Zero-point energy of PNO with the exact kinetic energy

In PNO, let ρ₁ and ρ₂ be the vectors from the central N to P and O, in units of 1.516 and 1.185 Å, and θ the angle between them. Put uᵢ = 1/|ρᵢ|, zᵢ = 1 − uᵢ and d = cos θ + 1. With the commonest isotopes and the centre of mass removed, in cm⁻¹,

H = −0.2368∇₁² − 0.7505∇₂² − (0.7237∇₁ + 0.9259∇₂)² + V₁ + V₂ + (0.2368u₁² + 0.7505u₂²)(32800d + 8100d²) + W,
V₁ = 512000z₁² − 754000z₁³ + 40000000z₁⁶,
V₂ = 442000z₂² − 418000z₂³ + 6000000z₂⁶,
W = 92000z₁z₂.

The potential was fitted to B3LYP/def2-TZVPP gradients near equilibrium, except for the sixth powers, which were added to keep each Vᵢ above most of its quadratic term. The rounded numbers define H. Bound the lowest of its levels E₀ ≤ E₁ ≤ … with zero angular momentum. All claims are about this model, not about experiment.

Bounds, including any figure marked "at least", are rounded outwards (lower ones down, upper ones up), and the coefficients of inequalities in the safe direction. Gaps and percentages come from the printed bounds.

Three steps lead to a solvable operator below H. The term with the sum of gradients is the central N atom's kinetic energy, which is nonnegative and is dropped. By Sturm's theorem V₁ ≥ 417000z₁² and V₂ ≥ 360000z₂². And completing squares, 92000z₁z₂ ≥ −63700z₁² − 33300z₂².

At zero angular momentum ψ depends only on the lengths ρᵢ and on c = cos θ, and on ρ₁ρ₂ψ each −∇ᵢ² acts as −∂²/∂ρᵢ² + uᵢ²L², with L² = −∂_c(1 − c²)∂_c. What is left therefore separates, since both bonds see the same angular operator L² + 32800d + 8100d². Its lowest levels λ are at least 255.87 and 768.59, as found in Legendre polynomials with the potential among high degrees replaced by its minimum.

Each bond is then a Kratzer problem k(−∂²/∂ρ² + λu²) + Dz², with levels D(1 − g/n²) for g = D/k and n = v + ½ + √(g + λ + ¼), v = 0, 1, …. For N–P, k = 0.2368 and D = 417000 − 63700 = 353300, so g ≈ 1491980 and the lowest has n − √g ≈ 0.604837 and an energy of at least 349.62. For N–O, k = 0.7505 and D = 360000 − 33300 = 326700, so g ≈ 435310 and the lowest has n − √g ≈ 0.694066 and an energy of at least 686.27. Adding the two bonds' energies at the same λ, for quanta (v₁, v₂, angular), gives E₀ ≥ 1035.89 from (0, 0, 0), E₁ ≥ 1540.09 from (0, 0, 1), E₂ ≥ 1612.81 from (1, 0, 0) and E₃ ≥ 2020.86 from (0, 1, 0) (300 ms).

That bound on E₀ is 816 under the best upper bound below, or 44% of E₀. In the best trial state below (uncertified), the central atom's kinetic energy accounts for 508 of it, the lowered stretching curves for 127 and the cross terms for 44; the other 137 is gained by relaxing the state.

Temple's inequality needs a bound on E₁ above E₀ ≈ 1852.0, and 1540.09 is below it. Call the separable operator H₀. The levels of H₀ + t(H − H₀) rise with t, so a lower bound at one t holds at all larger t, and for H. If at some t a level's Ritz value is under the known bound on the next, Lehmann's method bounds that level and all lower ones from below. Starting from the separable state (0, 1, 1), with 520 functions (25 s):

t | known | Ritz value of the level beneath, at this t | new bounds
0.12 | E₇ ≥ 2523.33 | 2465.7 | E₆ ≥ 2465.7, E₅ ≥ 2394.7
0.14 | E₅ ≥ 2394.7 | 2362.4 | E₄ ≥ 2362.3
0.16 | E₄ ≥ 2362.3 | 2307.1 | E₃ ≥ 2307
0.48 | E₃ ≥ 2307 | 2273.7 | E₂ ≥ 2273.7, E₁ ≥ 2227.6

Now take ρ₁^821.3 exp(−820ρ₁) ρ₂^525.2 exp(−524ρ₂) (1 − cos θ)^132 times a polynomial in ρ₁, ρ₂ and cos θ. All integrals are rational multiples of its norm (3.3 s). The Ritz energy ε is an upper bound, and with E₁ ≥ 2227.6 and the variance σ², Temple's lower bound is ε − σ²/(2227.6 − ε), provided that the denominator is positive.

degree | functions | ε | σ² | Temple's bound | gap/E₀
0 | 1 | 1951 | 257400 | 1020 | 50%
2 | 10 | 1860 | 34400 | 1766 | 5.1%
4 | 35 | 1853 | 3845 | 1842 | 0.59%
6 | 84 | 1852.1 | 407.1 | 1850.9 | 0.065%
8 | 165 | 1852.02 | 43.51 | 1851.90 | 0.0065%
10 | 286 | 1852.014 | 4.620 | 1852.001 | 0.00070%

So 1852.001 ≤ E₀ ≤ 1852.014 for PNO. The harmonic frequencies of this H are 1821.19, 914.79, 490.09 and 490.09, and half their sum, 1858.08, is too high by at least 6.0. The best state has ⟨z₁⟩ = 0.00236, ⟨z₂⟩ = 0.00365 and ⟨d⟩ = 0.0075, uncertified.

Gaps and ratios use the printed bounds unless stated. Intermediate decimals and uncertified values are each rounded from full precision, but the half sum and the gain from relaxing use the printed ones. The final lower bound is the row of degree 10.